Ternary alloy on the bcc lattice: how to share the energy among clusters

The infinite bcc lattice consists of the integer points (x, y, z) with all three coordinates even or all odd, with metric R² = x² + y² + z². Each site holds an atom X, Y or Z. An X or Y has the energy −μ, and a pair of them has V, labelled by its symmetry class and species. Z has no energy.

class | R² | example | pairs per site
1 | 3 | (0,0,0) to (1,1,1) | 4
3 | 8 | (0,0,0) to (2,2,0) | 6

Bound the ground-state energy per site, E₀, for (V₁_XX, V₁_YY, V₁_XY, V₃_XX, V₃_YY, V₃_XY, μ_X, μ_Y) = (3, 2, −1, 1, −1, 1, 2, 4), (4, 1, −1, 2, 2, 1, 2, 20) and (5, −5, −3, −3, 4, 1, 8, 6).

With θ and P the fractions of sites and of ordered pairs that hold those species, the energy per site is E = 4V₁_XX P₁_XX + 4V₁_YY P₁_YY + 8V₁_XY P₁_XY + 6V₃_XX P₃_XX + 6V₃_YY P₃_YY + 12V₃_XY P₃_XY − μ_X θ_X − μ_Y θ_Y. If a cluster's energy ε averages to E over its symmetry images, then E₀ ≥ min ε. Equal shares divide each coefficient by the number of such terms in the cluster. Optimized shares, from a linear program, move weight between terms that are congruent under the lattice's symmetries. Consistent marginals also allow differences of congruent products that are not in H, which average to zero too. Every bound is checked exactly on all states. The clusters need not be nested, and a site's letter also stands for its value.

sites | cluster | terms in θ_X, θ_Y, P₁_XX, P₁_YY, P₁_XY, P₃_XX, P₃_YY, P₃_XY | states up to symmetry
5 | a (0,0,0), b (2,2,0), c (1,1,1), d (2,0,2), e (0,2,2) | 5, 5, 4, 4, 8, 6, 6, 12 | 45
6 | a (1,1,−1), b (2,0,0), c (0,2,0), d (1,−1,1), e (−1,1,1), f (0,0,2) | 6, 6, 6, 6, 12, 6, 6, 12 | 92
7 | a (0,0,0), b (0,2,0), c (2,2,0), d (1,1,1), e (0,0,2), f (2,0,2), g (2,2,2) | 7, 7, 6, 6, 12, 6, 6, 12 | 276
9 | a (0,0,0), b (2,0,0), c (0,2,0), d (2,2,0), e (1,1,1), f (0,0,2), g (2,0,2), k (0,2,2), l (2,2,2) | 9, 9, 8, 8, 16, 12, 12, 24 | 801

For (3, 2, −1, 1, −1, 1, 2, 4), take species Z at (0,0,0); species X at (2,0,0), (0,2,0), (0,0,2); otherwise species Y, with periods (2,2,2), (2,−2,2), (−2,2,2) (8-site cell). Its moments (θ_X, θ_Y, P₁_XX, P₁_YY, P₁_XY, P₃_XX, P₃_YY, P₃_XY) are (3/8, 1/2, 0, 0, 3/8, 1/4, 1/2, 0), so E₀ ≤ −29/4. The table gives a lowest state of each cluster under equal shares, and its lower bounds. Gaps, in brackets, are relative to the ordering energy (a uniformly random configuration’s energy minus this one’s), 2/3 + 29/4 = 95/12. Consistent marginals gain nothing over optimized shares on these clusters. An entry “same” repeats the bound to its left.

sites | lowest state | equal | optimized
5 | YYXYY | −68/5 (80%) | −29/4
6 | ZYYXXY | −22/3 (1.1%) | same
7 | YYYXYYY | −96/7 (82%) | −22/3 (1.1%)
9 | YYYYXYYYY | −124/9 (82%) | −29/4

So E₀ = −29/4. On 5 sites equal shares pick YYXYY, which, averaged over the cluster's symmetries, gives ⟨aˣcʸ⟩ = 0 but ⟨aʸcˣ⟩ = 1 (aˣ is 1 if a holds X, and otherwise 0), although these are congruent.

For (4, 1, −1, 2, 2, 1, 2, 20), take species X where 3x − z ≡ 0 mod 16; species Z for 6, 10; otherwise species Y (8-site cell). Its moments are (1/8, 5/8, 0, 5/16, 1/8, 0, 17/48, 1/12), so E₀ ≤ −29/4. Gaps, in brackets, are relative to the ordering energy, −2 + 29/4 = 21/4. Consistent marginals gain nothing over optimized shares on these clusters.

sites | lowest state | equal | optimized
5 | ZYXYY | −47/5 (41%) | −138/19 (0.25%)
6 | ZZYYXY | −8 (14%) | same
7 | ZZYXYYY | −218/21 (60%) | −84/11 (7.4%)
9 | ZZYYXYYYY | −95/9 (63%) | −138/19 (0.25%)

So −138/19 ≤ E₀ ≤ −29/4. On 5 sites equal shares pick ZYXYY, which gives ⟨cˣ⟩ = 1 but ⟨aˣ⟩ = 0.

For (5, −5, −3, −3, 4, 1, 8, 6), take species Y at (0,0,0); species Z at (0,0,2); otherwise species X, with periods (0,2,0), (2,0,2), (2,0,−2) (4-site cell). Its moments are (1/2, 1/4, 0, 0, 1/4, 1/2, 1/12, 0), so E₀ ≤ −37/2. Gaps, in brackets, are relative to the ordering energy, −16/3 + 37/2 = 79/6. Consistent marginals gain nothing over optimized shares on these clusters.

sites | lowest state | equal | optimized
5 | XXYXX | −188/5 (145%) | −37/2
6 | ZXXYYX | −19 (3.8%) | same
7 | XXXYXXX | −264/7 (146%) | −19 (3.8%)
9 | XXXXYXXXX | −340/9 (146%) | −37/2

So E₀ = −37/2.

The linear programs for the two largest clusters took 0.09 s on 7 sites and 0.3 s on 9 sites.